A lower bound worked in full for boroxine (B₃H₃O₃) with B1–H1 at 2.3 Å, (4e, 4o)

The model geometry is planar D3h, with these bond lengths in Å: B1–O1, B1–O3, B2–O1, B2–O2, B3–O2, B3–O3 1.36; B1–H1, B2–H2, B3–H3 1.17. Angle: O3–B1–O1 120°. From there B1–H1 is set to 2.3 Å, the pieces moving rigidly. H is the Coulomb Hamiltonian of 4 electrons in the 4 natural orbitals of a ¹A₁ CASSCF/6-31G solution, with 19 inner orbitals (10 a₁, 1 a₂, 1 b₁, 7 b₂) kept full.

Orbitals (C2v labels; main atomic weights):
1 (b₁): π(B1–O1, B1–O3); O1/O3 2p 78%, B1 2p 16%
2 (a₁): σ(B1–H1); H1 1s 52%, B1 2p 28%
3 (a₁): σ*(B1–H1); H1 1s 47%, B1 2p 27%
4 (b₁): π*(B1–O1, B1–O3); B1 2p 71%, O1/O3 2p 19%

With E_pq = Σ_σ a†_pσ a_qσ, and leaving out the constant energy of the nuclei and inner orbitals, H = Σ h_pq E_pq + ½ Σ (pq|rs)(E_pq E_rs − δ_qr E_ps). The integrals below, rounded to whole millihartrees (mEh), define this finite model, whose lower bounds say nothing about the continuum. Those not related to them by permutation symmetry are zero.
h₁₁ = −1522, h₂₂ = −1257, h₃₃ = −1119, h₄₄ = −946, h₁₄ = 28, h₂₃ = −99
(11|11) = 432, (22|22) = 444, (33|33) = 462, (44|44) = 451, (11|22) = 228, (11|33) = 249, (11|44) = 407, (22|33) = 442, (22|44) = 284, (33|44) = 313
(12|12) = 3, (13|13) = 5, (14|14) = 76, (23|23) = 163, (24|24) = 17, (34|34) = 23
(11|14) = −69, (11|23) = 72, (12|13) = 4, (12|24) = 6, (12|34) = 7, (13|24) = 7, (13|34) = 8, (14|22) = 25, (14|23) = 13, (14|33) = 28, (14|44) = −19, (22|23) = −33, (23|33) = −19, (23|44) = 102, (24|34) = 20

Enclose its lowest singlet energy E by a trial state and a certificate short enough to check.

Energy bounds are rounded outwards (lower ones down, upper ones up), and floors on eigenvalues and the certificate's constant are rounded down. Gaps come from the printed energies.

The determinant Φ with occupations |2200⟩ has E₀ = 2h₁₁ + 2h₂₂ + (11|11) + (22|22) + 4(11|22) − 2(12|12) = −3776. These orthogonal functions have its spin:
E₃₂²Φ/2, with coupling to Φ (23|23) = 163, lies −2h₂₂ + 2h₃₃ − (22|22) + (33|33) − 4(11|22) + 4(11|33) + 2(12|12) − 2(13|13) = 374 above it
E₄₁²Φ/2, with coupling to Φ (14|14) = 76, lies −2h₁₁ + 2h₄₄ − (11|11) + (44|44) − 4(11|22) + 4(22|44) + 2(12|12) − 2(24|24) = 1367 above it
On Φ and these, H − E₀ has the lower triangle [0; 163, 374; 76, 0, 1367]. The coefficients 1, −0.37, −0.05 give E ≤ −3776 − 73.6019/1.1394 ≤ −3840.59. Full CI, which is numerically exact, gives E ≤ −3841.813, so the correlation energy E₀ − E is 65.813 mEh.

On 4 electrons, H is a sum over pairs of K = (h + h′)/3 + v, where h and h′ act on the pair's two electrons and v is their repulsion. A singlet has on average 3 singlet and 3 triplet pairs. Each costs at least K's lowest eigenvalue for its spin (the D condition). The normalized pair 11 has 2×(−1522)/3 + 432 = −582.7, and 12 has (−1522 − 1257)/3 + 228 ± 3. Here are K's blocks, as rounded lower triangles, each with a floor on its eigenvalues that was proved by exact elimination.
Singlet 11, 14, 22, 23, 33, 44: [−582.7; −84.4, −339.7; 3.0, 8.5, −394.0; 5.7, 14.0, −93.3, −187.0; 5.0, 11.3, 163.0, −73.5, −284.0; 76.0, −13.7, 17.0, 28.3, 23.0, −179.7] ≥ −620.1
Singlet 12, 13, 24, 34: [−695.3; 43.0, −626.3; 40.3, 20.0, −433.3; 20.0, 45.3, 89.0, −352.3] ≥ −719.1
Triplet 12, 13, 24, 34: [−701.3; 35.0, −636.3; −28.3, −6.0, −467.3; −6.0, −29.3, 49.0, −398.3] ≥ −719.2
Triplet 14: at least −491.7
Triplet 23: −513.0
So E ≥ −3×719.1 − 3×719.2 = −4314.9, a gap of 719% of the correlation energy.

Holes give the Q condition. The full shell has the Fock elements F₁₁ = −1522 + 432 + 2×228 − 3 + 2×249 − 5 + 2×407 − 76 = 594, F₂₂ = −1257 + 444 + 2×228 − 3 + 2×442 − 163 + 2×284 − 17 = 912, F₃₃ = −1119 + 462 + 2×249 − 5 + 2×442 − 163 + 2×313 − 23 = 1160, F₄₄ = −946 + 451 + 2×407 − 76 + 2×284 − 17 + 2×313 − 23 = 1397, F₁₄ = 32 and F₂₃ = 173, and the energy tr(h + F) = −781. Its 4 holes have −F for h and the same repulsion, and form 3 singlet and 3 triplet pairs.
Singlet 11, 14, 22, 23, 33, 44: [36.0; −112.7, −180.7; 3.0, 8.5, −164.0; 5.7, 14.0, −128.2, −85.7; 5.0, 11.3, 163.0, −108.4, −311.3; 76.0, −42.0, 17.0, 28.3, 23.0, −480.3] ≥ −501.4
Singlet 12, 13, 24, 34: [−271.0; 18.3, −330.7; 20.3, 20.0, −468.7; 20.0, 25.3, 64.3, −516.3] ≥ −561.6
Triplet 12, 13, 24, 34: [−277.0; 10.3, −340.7; −8.3, −6.0, −502.7; −6.0, −9.3, 24.3, −562.3] ≥ −571.3
Triplet 14: at least −332.7
Triplet 23: at least −411.7
So E ≥ −781 − 3×561.6 − 3×571.3 = −4179.7, a gap of 513%.

Subtracting squares first does better. Let γ_pq = ⟨E_pq⟩ and Γ_pq,rs = Σ_στ ⟨a†_pσ a†_qτ a_sτ a_rσ⟩ = Γ_qp,sr = Γ_rs,pq in a real state, so that ⟨H⟩ = Σ h_pq γ_pq + ½ Σ (pr|qs) Γ_pq,rs. ‖B‖² is ⟨B†B⟩ summed over any spin components, P†_pq = a†_p↑a†_q↓ + a†_q↑a†_p↓ (one term if p = q), and σ_pq = a†_p σ a_q with Pauli's matrices.
s₁ = ‖P†₂₂ − 0.38P†₂₃ + 0.36P†₃₃‖² = 1.4184 − 1.1444γ₂₂ − 0.274γ₃₃ + 1.0336γ₂₃ + 0.5Γ₂₂,₂₂ + 0.1444Γ₂₃,₂₃ + 0.1444Γ₂₃,₃₂ + 0.0648Γ₃₃,₃₃ − 0.76Γ₂₂,₂₃ + 0.36Γ₂₂,₃₃ − 0.2736Γ₂₃,₃₃
s₂ = ‖P†₁₄ − P†₁₁ − 0.05P†₄₄‖² = 3.0025 − 2γ₁₁ − 1.0025γ₄₄ + 2.1γ₁₄ + 0.5Γ₁₁,₁₁ + Γ₁₄,₁₄ + Γ₁₄,₄₁ + 0.00125Γ₄₄,₄₄ − 2Γ₁₁,₁₄ + 0.05Γ₁₁,₄₄ − 0.1Γ₁₄,₄₄
s₃ = ‖P†₁₁ + P†₁₄ + 0.08P†₄₄‖² = 3.0064 − 2γ₁₁ − 1.0064γ₄₄ − 2.16γ₁₄ + 0.5Γ₁₁,₁₁ + Γ₁₄,₁₄ + Γ₁₄,₄₁ + 0.0032Γ₄₄,₄₄ + 2Γ₁₁,₁₄ + 0.08Γ₁₁,₄₄ + 0.16Γ₁₄,₄₄
s₄ = ‖E₁₂ − 0.84E₁₃ + 0.14E₄₃‖² = γ₂₂ + 0.7252γ₃₃ − 1.68γ₂₃ + Γ₁₂,₂₁ + 0.7056Γ₁₃,₃₁ + 0.0196Γ₃₄,₄₃ − 1.68Γ₁₂,₃₁ + 0.28Γ₁₃,₂₄ − 0.2352Γ₁₃,₃₄
s₅ = ‖σ₁₄ − 0.06σ₄₁ − 0.02σ₂₂‖² = 0.0108γ₁₁ + 0.0012γ₂₂ + 3γ₄₄ − 2.0072Γ₁₄,₁₄ − 1.0036Γ₁₄,₄₁ − 0.0012Γ₂₂,₂₂ + 0.36Γ₁₁,₄₄ + 0.0752Γ₁₂,₂₄ + 0.0376Γ₁₂,₄₂
s₆ = ‖E₁₃ + 0.82E₁₂ + 0.12E₄₃‖² = 0.6724γ₂₂ + 1.0144γ₃₃ + 1.64γ₂₃ + 0.6724Γ₁₂,₂₁ + Γ₁₃,₃₁ + 0.0144Γ₃₄,₄₃ + 1.64Γ₁₂,₃₁ + 0.1968Γ₁₃,₂₄ + 0.24Γ₁₃,₃₄
s₇ = ‖E₁₄ + 0.72E₂₃ + 0.33E₃₂‖² = 0.1089γ₂₂ + 0.5184γ₃₃ + γ₄₄ + Γ₁₄,₄₁ + 0.6273Γ₂₃,₃₂ + 0.66Γ₁₂,₄₃ + 1.44Γ₁₃,₄₂ + 0.4752Γ₂₂,₃₃

In ⟨H⟩ − 217.2s₁ − 165.8s₂ − 79.3s₃ − 22s₄ − 95.2s₅ − 26s₆ − 18s₇, these coefficients change:
constant: −1.4184×217.2 − 3.0025×165.8 − 3.0064×79.3 ≥ −1044.3
γ₁₁: −1522 + 2×165.8 + 2×79.3 − 0.0108×95.2 ≈ −1032.83
γ₂₂: −1257 + 1.1444×217.2 − 22 − 0.0012×95.2 − 0.6724×26 − 0.1089×18 ≈ −1049.99
γ₃₃: −1119 + 0.274×217.2 − 0.7252×22 − 1.0144×26 − 0.5184×18 ≈ −1111.15
γ₄₄: −946 + 1.0025×165.8 + 1.0064×79.3 − 3×95.2 − 18 ≈ −1003.58
γ₁₄: 56 − 2.1×165.8 + 2.16×79.3 ≈ −120.89
γ₂₃: −198 − 1.0336×217.2 + 1.68×22 − 1.64×26 ≈ −428.18
Γ₁₁,₁₁: 216 − 0.5×165.8 − 0.5×79.3 = 93.45
Γ₁₂,₂₁: 3 − 22 − 0.6724×26 ≈ −36.48
Γ₁₃,₃₁: 5 − 0.7056×22 − 26 ≈ −36.52
Γ₁₄,₁₄: 407 − 165.8 − 79.3 + 2.0072×95.2 ≈ 352.99
Γ₁₄,₄₁: 76 − 165.8 − 79.3 + 1.0036×95.2 − 18 ≈ −91.56
Γ₂₂,₂₂: 222 − 0.5×217.2 + 0.0012×95.2 ≈ 113.51
Γ₂₃,₂₃: 442 − 0.1444×217.2 ≈ 410.64
Γ₂₃,₃₂: 163 − 0.1444×217.2 − 0.6273×18 ≈ 120.34
Γ₃₃,₃₃: 231 − 0.0648×217.2 ≈ 216.93
Γ₃₄,₄₃: 23 − 0.0196×22 − 0.0144×26 ≈ 22.19
Γ₄₄,₄₄: 225.5 − 0.00125×165.8 − 0.0032×79.3 ≈ 225.04
Γ₁₁,₁₄: −138 + 2×165.8 − 2×79.3 = 35
Γ₁₁,₄₄: 76 − 0.05×165.8 − 0.08×79.3 − 0.36×95.2 ≈ 27.09
Γ₁₂,₂₄: 12 − 0.0752×95.2 ≈ 4.84
Γ₁₂,₃₁: 8 + 1.68×22 − 1.64×26 = 2.32
Γ₁₂,₄₂: 50 − 0.0376×95.2 ≈ 46.42
Γ₁₂,₄₃: 26 − 0.66×18 = 14.12
Γ₁₃,₂₄: 14 − 0.28×22 − 0.1968×26 ≈ 2.72
Γ₁₃,₃₄: 16 + 0.2352×22 − 0.24×26 ≈ 14.93
Γ₁₃,₄₂: 26 − 1.44×18 = 0.08
Γ₁₄,₄₄: −38 + 0.1×165.8 − 0.16×79.3 ≈ −34.11
Γ₂₂,₂₃: −66 + 0.76×217.2 ≈ 99.07
Γ₂₂,₃₃: 163 − 0.36×217.2 − 0.4752×18 ≈ 76.25
Γ₂₃,₃₃: −38 + 0.2736×217.2 ≈ 21.43
Sharing each, unrounded, among its equal moments gives new integrals, and a new K.
Singlet 11, 14, 22, 23, 33, 44: [−501.65; −3.75, −417.37; 3.00, 8.49, −472.97; 5.66, 14.00, −30.87, −189.40; 5.00, 11.31, 76.25, −85.77, −306.91; 27.09, −52.61, 17.00, 28.28, 23.00, −218.97] ≥ −504.39
Singlet 12, 13, 24, 34: [−502.76; 1.80, −502.18; 5.48, 1.40, −383.52; 14.06, 15.32, 50.64, −369.71] ≥ −504.39
Triplet 12, 13, 24, 34: [−429.79; −0.52, −429.14; −0.64, 1.32, −417.52; −0.06, −0.38, 10.64, −414.10] ≥ −430.11
Triplet 14: at least −234.26
Triplet 23: at least −430.09
So E ≥ −1044.3 − 3×504.39 − 3×430.11 = −3847.80, a gap of 9.1%, and with the short trial state −3847.80 ≤ E ≤ −3840.59.

What each square buys, with the weights optimized afresh each time:
square | E ≥ with those up to it | E ≥ with all but it
s₁ | −4040.4 | −3998.9
s₂ | −3943.3 | −4038.0
s₃ | −3931.2 | −3921.3
s₄ | −3912.3 | −3908.8
s₅ | −3879.2 | −3882.8
s₆ | −3852.5 | −3876.5
s₇ | −3847.0 | −3852.5

A semidefinite program over all squares of aa, a†a† and a†a (DQG) certifies −3842.399 (a gap of 0.89%, in 0.03 s). Adding T1 and T2′, the sums of two squares of cubic operators whose three-electron terms cancel, gives −3841.815 (within 0.002 mEh).